Certified correlations of the spin-(1, ½, ½, ½, ½, 1) Heisenberg meta-phenylene chain

Each cell n ∈ ℤ has spins aₙ, bₙ, cₙ, dₙ, fₙ and gₙ of lengths 1, ½, ½, ½, ½ and 1 (ħ = 1), and

H = Σₙ [−aₙ·bₙ − bₙ·cₙ − cₙ·fₙ − fₙ·gₙ − aₙ·dₙ − dₙ·gₙ + gₙ·aₙ₊₁].

Bound the mean of O = gₙ·aₙ₊₁, averaged over n, in every ground state, and then other correlations.

Bounds, including those on probabilities, are rounded outwards (lower ones down, upper ones up). Widths and probabilities come from the printed bounds.

The spectrum of O runs from −2 to 1. A matrix-product state of bond dimension χ = 48 has energy at most U = −3.9411 per cell. A ground state of H is a trial state for H + tΣₙO, so if that operator's energy is at least L(t), then t⟨O⟩ ≥ L(t) − U.

For t = 2, that operator is the sum of the translates of

K = −a₁·b₁ − b₁·c₁ − c₁·f₁ − f₁·g₁ − a₁·d₁ − d₁·g₁ + 3 g₁·a₂.

The lowest sectors of K begin at −7.148 for total spin 1, −7.421 for 2 and −7.8272 for 3. So ⟨O⟩ ≥ (−7.828 + 3.9411)/2 ≥ −1.944.

For t = −1, take

K = −a₁·b₁ − b₁·c₁ − c₁·f₁ − f₁·g₁ − a₁·d₁ − d₁·g₁.

The cluster also holds a₂, which this operator leaves free but the sectors count. The lowest sectors of K begin at −2.5 for total spin 3, −2.5 for 4 and −2.5 for 5. So ⟨O⟩ ≤ (−2.5 + 3.9411)/(−1) ≤ −1.441.

Averaged over translations, any state's density matrix on the consecutive sites d₁, f₁, g₁, a₂, b₂, c₂, d₂, f₂, g₂ (written d₁…g₂) has equal marginals on its first and last three spins. Minimizing the energy over all such matrices, at round values of t picked with hindsight from the optimization below, gives:

t | L(t) | ⟨O⟩
−1 | −2.501 | ≤ −1.440
−0.5 | −3.208 | ≤ −1.466
−0.2 | −3.6761 | ≤ −1.325
0.5 | −4.834 | ≥ −1.786
1 | −5.699 | ≥ −1.758
2 | −7.489 | ≥ −1.774

With t optimized for each side, and shown rounded, the interval closes as follows. A longer cluster gave a lower L(0) and is left out. Each row rests on separate certificates, which are not printed. Widths are fractions of the operator's spectral range.

best cluster tried of each length, by L(0) | L(0) | best t (lower, upper) | ⟨O⟩ | width | time
a₁…a₂ | −4.100 | 2.64, −0.8329 | −1.941 to −1.456 | 16% | 0.8 s
g₁…a₃ | −4.008 | 1.15, −0.66 | −1.778 to −1.472 | 10% | 1 s
d₁…g₂ | −4.000 | 1.046, −0.64 | −1.757 to −1.474 | 9.4% | 0.9 s

Without any U, d₁…g₂ allows −2 to 1; with U = −3.49999 (χ = 1), −1.927 to −0.999; with U = −3.856 (χ = 2), −1.817 to −1.363; with U = −3.92 (χ = 4), −1.776 to −1.443.

The same method bounds other means. The last two columns, from the density matrix that gives L(0) and from the trial state, are uncertified.

operator | spectral range | proved on d₁…g₂ | width | at L(0) | trial state
aₙ·bₙ | 1.5 | 0.379 to 0.5 | 8.1% | 0.471 | 0.469
bₙ·cₙ | 1 | 0.180 to 0.25 | 7.0% | 0.245 | 0.244
aₙ·dₙ | 1.5 | 0.367 to 0.499 | 8.8% | 0.461 | 0.450
gₙ·aₙ₊₁ | 3 | −1.757 to −1.474 | 9.4% | −1.633 | −1.615
cₙ·dₙ | 1 | 0.167 to 0.25 | 8.3% | 0.248 | 0.246
(gₙ·aₙ₊₁)² | 3 | 2.603 to 3.301 | 23% | 2.975 | 2.936
aₙ·cₙ | 1.5 | 0.256 to 0.496 | 16% | 0.433 | 0.428
bₙ·dₙ | 1 | 0.193 to 0.25 | 5.7% | 0.249 | 0.244
fₙ·aₙ₊₁ | 1.5 | −0.783 to −0.426 | 24% | −0.629 | −0.578

These averages over n have consequences. The spins aₙ and bₙ add up to ½ with mean probability 0.0 to 8.1%. The spins aₙ and dₙ add up to ½ with mean probability 0.06 to 8.9%. The spins gₙ and aₙ₊₁ are entangled for at least some n, as −1.474 < −1, the limit for separable states.